Boundary terms in a cluster bound for the ionic t–V model on the square lattice at n = 1/6

Spinless fermions move on an infinite two-dimensional lattice with sites A and B in each cell. Each cell's bonds, with the far end's cell offset in brackets, are A–B, B–A(1,0), B–A(0,1), B–A(1,1). Each site has four bonds.

  H = Σ_bonds [−t T_ij + V n_i n_j] + Σ_sites ε n_i,

with T_ij = c†_i c_j + h.c. and n_i = c†_i c_i. Here t = 1 and V = 6; ε = −0.5 on A; ε = 0.5 on B. There are n = 1/6 fermions per site, or 1/3 per cell, and e is the ground-state energy per site.

Take the cluster A00 B00 A01 B01 A10 B10 A11 B11 A12, with sites numbered 1 to 9 in that order. Sites are named by position, so B10 is site B of cell (1,0). Which equalities between the means of equivalent operators raise its lower bound on e most, starting from equal weights?

Bounds are rounded outwards (lower ones down, upper ones up). Gaps and percentages come from the printed numbers.

Averaging a ground state over the lattice's symmetries keeps its energy and gives equivalent terms equal means. So if a cluster operator h has the same total coefficient, for each type of term, as one cell of H − μ Σ n_i, then 2e − (1/3)μ = ⟨h⟩, which is at least the lowest level λ of h over all sectors of particle number. Each bound has its own best μ, and a cluster's means refer to a mixture of the lowest states of h with the right density. The cluster has the bonds 12 23 25 27 34 47 49 56 67 78 89. Equal weights give
  h = −(4/11)(T_12 + T_23 + T_25 + T_27 + T_34 + T_47 + T_49 + T_56 + T_67 + T_78 + T_89) + (24/11)(n_1 n_2 + n_2 n_3 + n_2 n_5 + n_2 n_7 + n_3 n_4 + n_4 n_7 + n_4 n_9 + n_5 n_6 + n_6 n_7 + n_7 n_8 + n_8 n_9) − 0.1(n_1 + n_3 + n_5 + n_7 + n_9) + 0.125(n_2 + n_4 + n_6 + n_8) − μ[0.2(n_1 + n_3 + n_5 + n_7 + n_9) + 0.25(n_2 + n_4 + n_6 + n_8)],
and e ≥ −0.5968 at μ ≈ −1.81. The largest sector has 126 states. Some of the means that should agree are (uncertified)
  n_1 0.092, n_3 0.097, n_5 0.226, n_7 0.230, n_9 0.298;
  n_2 0.219, n_4 0.160, n_6 0.083, n_8 0.118;
  T_12 0.262, T_23 0.258, T_25 0.417, T_27 0.362, T_34 0.198, T_47 0.328, T_49 0.391, T_56 0.257, T_67 0.226, T_78 0.251, T_89 0.358.

Upper bounds come from trial states. Uncorrelated sites, filled at random so as to minimize just the on-site terms, have energy −1/12. A Hartree–Fock state in a tripled cell (densities that differ by up to 0.15 on equivalent sites) gives e ≤ −0.3835. Separate strips holding 11/12 of the bonds, in matrix-product states of bond dimension 120, give e ≤ −0.4083. A gap is the distance from a lower bound to −0.4083, relative to the energy −1/12 + 0.4083 ≈ 0.3250 gained over the uncorrelated sites.

If operators F and G are equivalent in the lattice, a multiple of F − G may be added to h, and the best one forces ⟨F⟩ = ⟨G⟩. For the five types of operator whose means disagree most, among simple ones on up to three orbitals, imposing just the most violated relation gives
  T_25 − T_34, with mean 0.219: e ≥ −0.5888;
  n_9 − n_1, with mean 0.206: e ≥ −0.5885;
  T_26 − T_68, with mean 0.203: e ≥ −0.5846;
  T_79 − T_13, with mean 0.182: e ≥ −0.5907;
  T_16 − T_58, with mean 0.137: e ≥ −0.5897.
Each step below makes such trials and keeps the best, reoptimizing all coefficients. An arrow is a translation, and ~ another symmetry.
step | F | G | their sites | ⟨F⟩, ⟨G⟩ before | both after | lower bound | its rise as a share of the starting gap
1 | T_26 | T_68 | B00 B10 ~ B10 B11 | 0.267, 0.064 | 0.157 | −0.5846 | 6.5%
2 | T_89 | T_56 | B11 A12 ~ A10 B10 | 0.399, 0.125 | 0.280 | −0.5718 | 6.8%
3 | n_7 | n_3 | A11 → A01 | 0.255, 0.120 | 0.203 | −0.5677 | 2.2%
4 | n_5 | n_1 | A10 → A00 | 0.226, 0.102 | 0.173 | −0.5651 | 1.4%
5 | n_2 | n_8 | B00 → B11 | 0.184, 0.104 | 0.135 | −0.5614 | 2.0%
6 | T_48 | T_24 | B01 B11 ~ B00 B01 | 0.263, 0.167 | 0.210 | −0.5583 | 1.6%
7 | n_3 | n_5 | A01 → A10 | 0.221, 0.164 | 0.192 | −0.5565 | 1.0%
8 | T_34 | T_27 | A01 B01 ~ B00 A11 | 0.303, 0.249 | 0.262 | −0.5556 | 0.5%
9 | T_45 | T_29 | B01 A10 ~ B00 A12 | 0.162, 0.091 | 0.125 | −0.5546 | 0.5%

At step 5 the largest mismatch, 0.094 between T_38 and T_14, would have gained 0.0012, against 0.0037 for the one kept. Steps 1, 6 and 9 bring in operators that h did not contain. Rounded to three decimals, the final certificate, at μ = −1.556, adds to h
  0.103(T_26 − T_68) + 0.132(T_89 − T_56) + 0.269(n_7 − n_3) + 0.181(n_5 − n_1) + 0.314(n_2 − n_8) + 0.151(T_48 − T_24) + 0.143(n_3 − n_5) + 0.076(T_34 − T_27) + 0.055(T_45 − T_29).
With 0, 1, 2, … fermions the lowest levels are about 0.00, −0.590, −0.591, −0.546, −0.35, 0.66, 4.92, 9.90, 17.18, 27.11. The proved minimum gives e ≥ [−0.5909 − 1.556 × 1/3]/2 ≥ −0.5548. A separate certificate, not shown, has less rounded coefficients, and its own minimum over all particle numbers gives −0.5546.

Optimizing the weights of H's terms imposes 27 relations and gives −0.5545. Whole families add to that:
family | more relations | lower bound | share of that gap closed
+ T_ij | 17 | −0.5429 | 7.9%
+ n_i n_j | 17 | −0.5500 | 3.1%
+ the families on up to two orbitals together | 34 | −0.5416 | 8.8%
The single families' largest mismatches at the optimized weights are T_38 0.230 against T_69 0.050; n_7 n_9 0.025 against n_1 n_5 0.001.
The family n_k n_i n_j, with 58 relations, gains next to nothing alone and has no row. The last row took 0.5 s from a warm start, and the nine chosen relations reach 76% of its gain over their starting point.

The gap 0.1333 of the best bound splits among the terms of H by the difference of their uncertified means:
term | coefficient per site | mean in the bound | in the best trial state | part of the gap
n_i on A | −0.25 | 0.1887 | 0.2058 | −0.004
n_i on B | 0.25 | 0.1447 | 0.1275 | −0.004
T_ij | −2 | 0.2739 | 0.2162 | 0.115
n_i n_j | 12 | 0.0014 | 0.0036 | 0.026

Result: −0.5416 ≤ e ≤ −0.4083, a gap of 41%. The lower bound comes from adding the families on up to two orbitals together, by a separate certificate that is not shown. The best mean-field energy found, −0.3835, is too high by 0.0248 to 0.1581.